Freezing one spin at a time: a lower bound for a C₁₂H₁₀ hydrocarbon with one pentagon and one heptagon in the Hubbard model

The molecule is C₁₂H₁₀, with the SMILES C=C1C=C2C=CC=CC=C2C1=C. Its 12 carbons, numbered in that order, have one π orbital each, and the 13 bonds are 1–2–…–12, 2–11 and 4–10. The Hamiltonian is H = −t Σ hᵢⱼ + U Σ nᵢ↑nᵢ↓, where hᵢⱼ = Σσ (c†ᵢσ cⱼσ + h.c.) hops along a bond. Here t = 1 and U = 4, so energies are in units of t.

We bound E₀, the lowest energy of this finite lattice model with 12 π electrons, from below using only 12×12 matrices.

Bounds are rounded outwards (lower ones down, upper ones up), unless marked “about”. Gaps and percentages come from the printed numbers.

The Hückel levels are −2.4109, −1.7707, −1.3986, −1.1654, −0.8458, −0.1305, 0.3295, 0.5902, 0.8793, 1.7563, 2.0091 and 2.1575, so 12 free electrons close a shell below a gap of 0.4600. Minimizing the one-body part and the interaction separately gives about −15.44. From above, the best determinant found, which breaks spin symmetry with |n↑ − n↓| up to 0.88, gives −5.674 and a Lanczos vector of spin 0 over 853,776 determinants gives E₀ ≤ −7.061, a correlation energy of 1.387.

Every multiplet has a state with six electrons of each spin. Write H = H↑ + H↓, where H↑ has the up spins' one-body terms and half of the interaction. The down electrons don't move in H↑ (a Falicov–Kimball model), so its minimum is found by freezing them on six atoms, raising those by 2, and filling the lowest six levels. H↓ has the same minimum. There are 924 patterns, and all were bounded in interval arithmetic in 0.07 s. These are the lowest eight and the highest two. A bond is cut if just one of its ends holds a frozen electron.

frozen on | equivalent patterns | bonds cut | moving electrons there | energy ≥
{1, 3, 5, 7, 9, 11} | 1 | 12 | 1.07 | −4.0793
{2, 4, 6, 8, 10, 12} | 1 | 12 | 1.09 | −4.0664
{2, 4, 5, 7, 9, 12} | 1 | 11 | 1.14 | −3.9748
{1, 4, 5, 7, 9, 11} | 1 | 11 | 1.14 | −3.9492
{1, 3, 6, 8, 10, 12} | 1 | 11 | 1.10 | −3.9367
{2, 4, 6, 8, 9, 12} | 1 | 11 | 1.14 | −3.9308
{2, 5, 7, 9, 10, 12} | 1 | 11 | 1.14 | −3.9269
{2, 4, 6, 7, 9, 12} | 1 | 11 | 1.14 | −3.9213
{1, 2, 5, 6, 11, 12} | 1 | 4 | 1.41 | −2.8519
{1, 2, 3, 4, 11, 12} | 1 | 3 | 1.57 | −2.8385

With {1, 3, 5, 7, 9, 11} frozen, the filled levels are −1.792, −1.037, −0.734, −0.600, −0.298 and 0.382, and the next is 2.027. No pattern cuts more than its 12 bonds. Before rounding, the filled levels add up to the table's first energy, so E₀ ≥ 2×(−4.0793) = −8.1586. That closes 87% of the distance from −15.44 to the upper bound and leaves 79% of the correlation energy.

Nothing yet makes the frozen and the moving electrons share one density, as the two spins do at Sᶻ = 0 in any multiplet. Adding Σ wᵢ(nᵢ↑ − nᵢ↓) to H↑ and subtracting it from H↓ leaves H unchanged, and keeps the halves mirror images. A moving electron now pays wᵢ and a frozen one −wᵢ. The table gives densities per spin and atom for the pattern above, each rounded on its own, and tuned values of w, with w₁ = 0.

atom | frozen | moving | trial state | w
1 | 1 | 0.10 | 0.50 | 0
2 | 0 | 0.77 | 0.50 | 0.04
3 | 1 | 0.19 | 0.51 | 0.17
4 | 0 | 0.79 | 0.51 | 0.06
5 | 1 | 0.18 | 0.50 | −0.06
6 | 0 | 0.82 | 0.50 | −0.06
7 | 1 | 0.17 | 0.50 | −0.09
8 | 0 | 0.82 | 0.50 | −0.07
9 | 1 | 0.19 | 0.50 | −0.07
10 | 0 | 0.81 | 0.50 | 0.01
11 | 1 | 0.24 | 0.50 | 0.2
12 | 0 | 0.90 | 0.50 | 0.16

lowest patterns now | bonds cut | filled levels' sum ≥ | Σw over the pattern | energy ≥
{2, 4, 6, 8, 10, 12} | 12 | −3.9315 | 0.14 | −4.0715
{2, 3, 6, 8, 10, 12} | 11 | −3.8176 | 0.25 | −4.0676
{1, 3, 5, 7, 9, 11} | 12 | −3.9170 | 0.15 | −4.0670
{1, 3, 4, 6, 8, 11} | 11 | −3.7653 | 0.3 | −4.0653
{1, 3, 6, 8, 10, 12} | 11 | −3.8531 | 0.21 | −4.0631
{1, 3, 6, 8, 10, 11} | 11 | −3.8006 | 0.25 | −4.0506

So E₀ ≥ 2×(−4.0715) = −8.1430, and the gap shrinks by 1%, to 78% of the correlation energy. For other U and electron numbers N the same steps give:

U | N | a lowest pattern at w = 0 | bonds cut | E₀ ≥ | with tuned w | E₀ ≤ (determinant)
−4 | 12 | {2, 4, 6, 8, 10, 12} | 12 | −32.159 | −32.138 | −29.696
0.5 | 12 | {2, 4, 5, 7, 9, 12} | 11 | −14.098 | −14.039 | −13.931
2 | 12 | {2, 4, 6, 8, 10, 12} | 12 | −10.916 | −10.865 | −9.524
8 | 12 | {1, 3, 5, 7, 9, 11} | 12 | −5.198 | −5.187 | −2.960
16 | 12 | {1, 3, 5, 7, 9, 11} | 12 | −2.875 | −2.875 | −1.495
4 | 10 | {1, 5, 7, 9, 12} | 8 | −10.802 | −9.954 | −7.619
4 | 14 | {2, 4, 5, 6, 7, 8, 10} | 7 | −2.435 | −1.895 | 0.354